A parabolic quantum dot with Dresselhaus coupling in a magnetic field

An electron in the continuum plane has H = ½π² + 4.5r² + 0.75(σ_xπ_x − σ_yπ_y) − 0.25σ_z, with π = p + 1.25(−y, x) for a field B = 2.5, Pauli matrices σ and ħ = m = e = 1. Enclose E, the second level with J = L_z − σ_z/2 = −5/2.

Bounds, including intermediate ones, are rounded outwards (lower ones down, upper ones up). Relative gaps and percentages come from the printed numbers.

The Fock–Darwin frequencies are Ω = √(9 + 1.5625) = 3.25 and Ω ± B/2 = 4.5 and 2. With n₊ and n₋ circular quanta, L_z = n₊ − n₋ and the energy is 3.25 + 4.5n₊ + 2n₋ − 0.25σ_z. The coupling raises n₊ while turning ↓ to ↑, with the squared element (0.75·4.5)²(n₊ + 1)/3.25 = (729/208)(n₊ + 1), and raises n₋ while turning ↑ to ↓, with (9/13)(n₋ + 1). The sector is a chain with energies aᵢ and bonds bᵢ from i to i + 1:
i | n₊, n₋, spin | aᵢ | bᵢ²
0 | 0, 2, ↑ | 7 | 27/13
1 | 0, 3, ↓ | 9.5 | 729/208
2 | 1, 3, ↑ | 13.5 | 36/13
3 | 1, 4, ↓ | 16 | 729/104
4 | 2, 4, ↑ | 20 | 45/13
5 | 2, 5, ↓ | 22.5 | 2187/208
6 | 3, 5, ↑ | 26.5 | 54/13
7 | 3, 6, ↓ | 29 | 729/52

Cutting the chain gives upper bounds. For lower bounds, Cauchy–Schwarz trades each bond b of the tail for shifts −w and −b²/w of its two sites. If the tail then stays above ε, there are at most as many levels below ε as negative pivots dᵢ = aᵢ − ε − bᵢ²/dᵢ₊₁.

Keep 3 sites, with w alternating between 0.47 and 0.7 from b₂ on. Site 3 becomes 16 − 0.7 − (36/13)/0.47 ≥ 9.408, and site 4 becomes 20 − 0.47 − (729/104)/0.7 ≥ 9.516. Every two sites these rise by 5.0 and 1.5. At ε = 9.399:
  d₂ = 4.101 − 0.47 ≈ 3.631
  d₁ = 0.101 − (729/208)/3.631 ≈ −0.86425
  d₀ = −2.399 + (27/13)/0.86425 ≈ 0.0042
With one negative pivot, E ≥ 9.399. The plain cut at ε = 9.471 has
  d₂ = 4.029
  d₁ = 0.029 − (729/208)/4.029 ≈ −0.8409
  d₀ = −2.471 + (27/13)/0.8409 ≈ −0.0011
With two negative pivots, E ≤ 9.471.

Keep 6 sites, with w alternating between 0.63 and 0.22 from b₅ on. Site 6 becomes 26.5 − 0.22 − (2187/208)/0.63 ≥ 9.590439, and site 7 becomes 29 − 0.63 − (54/13)/0.22 ≥ 9.488881. Every two sites these rise by 0.94 and 3.4. At ε = 9.400293:
  d₅ = 13.099707 − 0.63 ≈ 12.469707
  d₄ = 10.599707 − (45/13)/12.469707 ≈ 10.32211119
  d₃ = 6.599707 − (729/104)/10.32211119 ≈ 5.920619626
  d₂ = 4.099707 − (36/13)/5.920619626 ≈ 3.631980488
  d₁ = 0.099707 − (729/208)/3.631980488 ≈ −0.865278276
  d₀ = −2.400293 + (27/13)/0.865278276 ≈ 0.0000020
With one negative pivot, E ≥ 9.400293. The plain cut at ε = 9.400305 has
  d₅ = 13.099695
  d₄ = 10.599695 − (45/13)/13.0997 ≈ 10.33545
  d₃ = 6.599695 − (729/104)/10.33545 ≈ 5.921484
  d₂ = 4.099695 − (36/13)/5.921484 ≈ 3.632036763
  d₁ = 0.099695 − (729/208)/3.632036763 ≈ −0.865275324
  d₀ = −2.400305 + (27/13)/0.865275324 ≈ −0.0000019
With two negative pivots, E ≤ 9.400305.

In exact arithmetic, with gaps relative to the oscillator energy 3.25:
sites | first w | lower | upper | relative gap | seconds
2 | 0.98 | 9.38 | 10.16 | 0.24 | 0.04
3 | 0.47 | 9.399 | 9.471 | 0.022 | 0.04
4 | 0.68 | 9.4002 | 9.4081 | 0.0024 | 0.04
5 | 0.28 | 9.40029 | 9.40052 | 7.1e-5 | 0.04
6 | 0.63 | 9.400293 | 9.400305 | 3.7e-6 | 0.06
8 | 0.6 | 9.4002935599 | 9.4002935646 | 1.4e-9 | 0.04

The eigenstate's weights on sites 0 to 5 are about 0.21867, 0.60658, 0.16116, 0.01273, 8.4e-4 and 1.9e-5 (uncertified). They give ⟨σ_z⟩ ≈ −0.239. Second-order perturbation theory from site 1 gives 9.5 + (27/13)/2.5 − (729/208)/4 ≈ 9.4546, which is above the best upper bound by 1.7% of 3.25.

The lowest level at six values of J:
J | without the coupling | lower | upper
3/2 | 8 | 6.66187 | 6.66188
1/2 | 3.5 | 2.74616 | 2.74617
−1/2 | 3 | 2.69592 | 2.69593
−3/2 | 5 | 4.45327 | 4.45328
−5/2 | 7 | 6.24504 | 6.24505
−7/2 | 9 | 8.05963 | 8.05964
Of these, J = −1/2 is the lowest. Any other J has n₊ ≥ 2 or n₋ ≥ 4, so its quanta carry at least 8. Completing squares with a share 0.3 of that energy absorbs the coupling, and leaves at least 3.25 + 0.7·8 + min(0.25 − (81/104)/0.3, −0.25 − (9/26)/0.3) ≥ 6.503, so J = −1/2 is the ground state.